A wire network of nine cells at flux 1/4 per square

· 1 · · ·
2 3 3 · ·
4 3 5 5 ·
4 · 6 7 8
9 · · · ·

Equal digits mark the unit squares of one cell, and thin wires follow the cells' outlines. With f = 1/4 flux quanta per square, bound the lowest eigenvalue λ of (−i d/ds − a)², where a is the vector potential along a wire and junctions are Kirchhoff. In a superconductor, λ sets the Little–Parks shift of Tc.

Bounds are rounded outwards (lower ones down, upper ones up). Percentages come from the printed bounds.

From the picture's lower left corner, the junctions are at A(1, 4), B(2, 4), C(0, 3), D(1, 3), E(3, 3), F(1, 2), G(2, 2), H(3, 2), I(4, 2), J(0, 1), K(1, 1), L(3, 1), M(4, 1). A ring of length P whose flux is δ from an integer costs at least (2πδ/P)². Share out each wire's kinetic energy among rings:

cells enclosed | wires | P | flux | level | share | share×level ≥
1 | AB AB′ | 4 | 1/4 | π²/64 | 1/3 | 0.0514
2 | AC AD CD | 4 | 1/4 | π²/64 | 1/3 | 0.0514
4 | CD CJ DF FK JK | 6 | 1/2 | π²/36 | 1/6 | 0.0456
5 | EG EI GH HI | 6 | 1/2 | π²/36 | 1/6 | 0.0456
6 | GH GL HL | 4 | 1/4 | π²/64 | 1/6 | 0.0257
8 | IM IM′ | 4 | 1/4 | π²/64 | 1/6 | 0.0257
9 | JK JK′ | 4 | 1/4 | π²/64 | 1/2 | 0.0771
6, 7 | GH GL HI IM LM | 6 | 1/2 | π²/36 | 1/6 | 0.0456
7, 8 | HI HL IM′ LM | 6 | 1/2 | π²/36 | 1/6 | 0.0456
1, 3, 5 | AB′ AD BE DF EI FG GH HI | 12 | 3/2 | π²/144 | 1/3 | 0.0228
2, 3, 4 | AB AC BE CJ EG FG FK JK | 12 | 3/2 | π²/144 | 1/3 | 0.0228
3, 5, 6 | AB AD BE DF EI FG GL HI HL | 12 | 3/2 | π²/144 | 1/6 | 0.0114
3, 5, 7 | AB AD BE DF EI FG GH HL IM LM | 12 | 3/2 | π²/144 | 1/6 | 0.0114

No wire's shares may exceed 1 in all, and each wire collects share×level from every ring through it. The phase θ is for later.

wire | cells beside it | ℓ | θ = 2πf∫x dy | share used | cost per probability
AB | 1, 3 | 1 | 0 | 1 | 0.0514 + 0.0228 + 0.0114 + 0.0114 = 0.0970
AB′ | 1 | 3 | −π/2 | 2/3 | 0.0514 + 0.0228 = 0.0742
AC | 2 | 2 | 0 | 2/3 | 0.0514 + 0.0228 = 0.0742
AD | 2, 3 | 1 | −π/2 | 1 | 0.0514 + 0.0228 + 0.0114 + 0.0114 = 0.0970
BE | 3 | 2 | −3π/2 | 1 | 0.0228 + 0.0228 + 0.0114 + 0.0114 = 0.0684
CD | 2, 4 | 1 | 0 | 1/2 | 0.0514 + 0.0456 = 0.0970
CJ | 4 | 2 | 0 | 1/2 | 0.0456 + 0.0228 = 0.0684
DF | 3, 4 | 1 | −π/2 | 5/6 | 0.0456 + 0.0228 + 0.0114 + 0.0114 = 0.0912
EG | 3, 5 | 2 | −π | 1/2 | 0.0456 + 0.0228 = 0.0684
EI | 5 | 2 | −2π | 5/6 | 0.0456 + 0.0228 + 0.0114 + 0.0114 = 0.0912
FG | 3 | 1 | 0 | 1 | 0.0228 + 0.0228 + 0.0114 + 0.0114 = 0.0684
FK | 4 | 1 | −π/2 | 1/2 | 0.0456 + 0.0228 = 0.0684
GH | 5, 6 | 1 | 0 | 1 | 0.0456 + 0.0257 + 0.0456 + 0.0228 + 0.0114 = 0.1511
GL | 6 | 2 | −π | 1/2 | 0.0257 + 0.0456 + 0.0114 = 0.0827
HI | 5, 7 | 1 | 0 | 1 | 0.0456 + 0.0456 + 0.0456 + 0.0228 + 0.0114 = 0.1710
HL | 6, 7 | 1 | −3π/2 | 2/3 | 0.0257 + 0.0456 + 0.0114 + 0.0114 = 0.0941
IM | 7, 8 | 1 | −2π | 1/2 | 0.0257 + 0.0456 + 0.0114 = 0.0827
IM′ | 8 | 3 | −5π/2 | 1/3 | 0.0257 + 0.0456 = 0.0713
JK | 4, 9 | 1 | 0 | 1 | 0.0456 + 0.0771 + 0.0228 = 0.1455
JK′ | 9 | 3 | π/2 | 1/2 | 0.0771
LM | 7 | 1 | 0 | 1/2 | 0.0456 + 0.0456 + 0.0114 = 0.1026

The cheapest wire bounds the whole, so λ ≥ 0.0684, set by BE, CJ, EG, FG and FK. From above, London's trial state has constant modulus. If its phase winds (0, 0, 1, 1, 1, 0, 0, 0, 0) times around the cells, its loop currents 2πj obey Kirchhoff's equations, with lengths as resistances and winding − flux as the source:

4j₁ − j₃ = −1/4
4j₂ − j₃ − j₄ = −1/4
−j₁ − j₂ + 8j₃ − j₄ − 2j₅ = 1 − 3/4
−j₂ − j₃ + 6j₄ − j₉ = 1 − 1/2
−2j₃ + 6j₅ − j₆ − j₇ = 1 − 1/2
−j₅ + 4j₆ − j₇ = −1/4
−j₅ − j₆ + 4j₇ − j₈ = −1/4
−j₇ + 4j₈ = −1/4
−j₄ + 4j₉ = −1/4

Thus j ≈ (−0.0499, −0.0300, 0.0503, 0.0796, 0.0762, −0.0634, −0.0799, −0.0825, −0.0426), and Σj×(right side) ≈ 0.1776. Times 4π², over the total length 33, this gives λ ≤ 0.2125. The windings (0, 0, 1, 0, 1, 0, 0, 0, 0) give the next-lowest value, 0.2491.

Solving on each wire gives an exact count. The levels below k² number Σ⌊kℓ/π⌋ plus the negative pivots of the Hermitian matrix with diagonal Σ cot kℓ and off-diagonals −Σexp(iθ)/sin kℓ.

Here every kℓ is below π, so only the pivots count.

k | pivots, A to M | count
0.4143 | 5.81, 2.28, 3.62, 3.24, 1.69, 4.68, 3.57, 5.09, 3.68, 2.16, 0.665, 2.69, 0.012 | 0
0.4144 | 5.80, 2.27, 3.61, 3.24, 1.69, 4.68, 3.57, 5.09, 3.68, 2.16, 0.661, 2.68, −0.012 | 1

The count gives 0.171644 ≤ λ ≤ 0.171728. The rings reach 40% of that upper bound, and London's exceeds it by 24%.

The three methods at this and other fields:

flux f | rings' bound, best shares | λ | London's bound | windings
1/12 | 0.0325 | 0.0660 to 0.0661 | 0.0711 | (0, 0, 0, 0, 0, 0, 0, 0, 0)
1/6 | 0.0602 | 0.134 to 0.135 | 0.154 | (0, 0, 1, 0, 0, 0, 0, 0, 0)
1/4 | 0.0685 | 0.171644 to 0.171728 | 0.213 | (0, 0, 1, 1, 1, 0, 0, 0, 0)
1/3 | 0.0403 | 0.197 to 0.198 | 0.261 | (0, 0, 1, 1, 1, 0, 0, 0, 0)
5/12 | 0.0555 | 0.244 to 0.245 | 0.346 | (0, 0, 1, 1, 1, 0, 1, 0, 0)
1/2 | 0.100 | 0.247 to 0.248 | 0.406 | (0, 0, 2, 1, 1, 0, 1, 0, 1)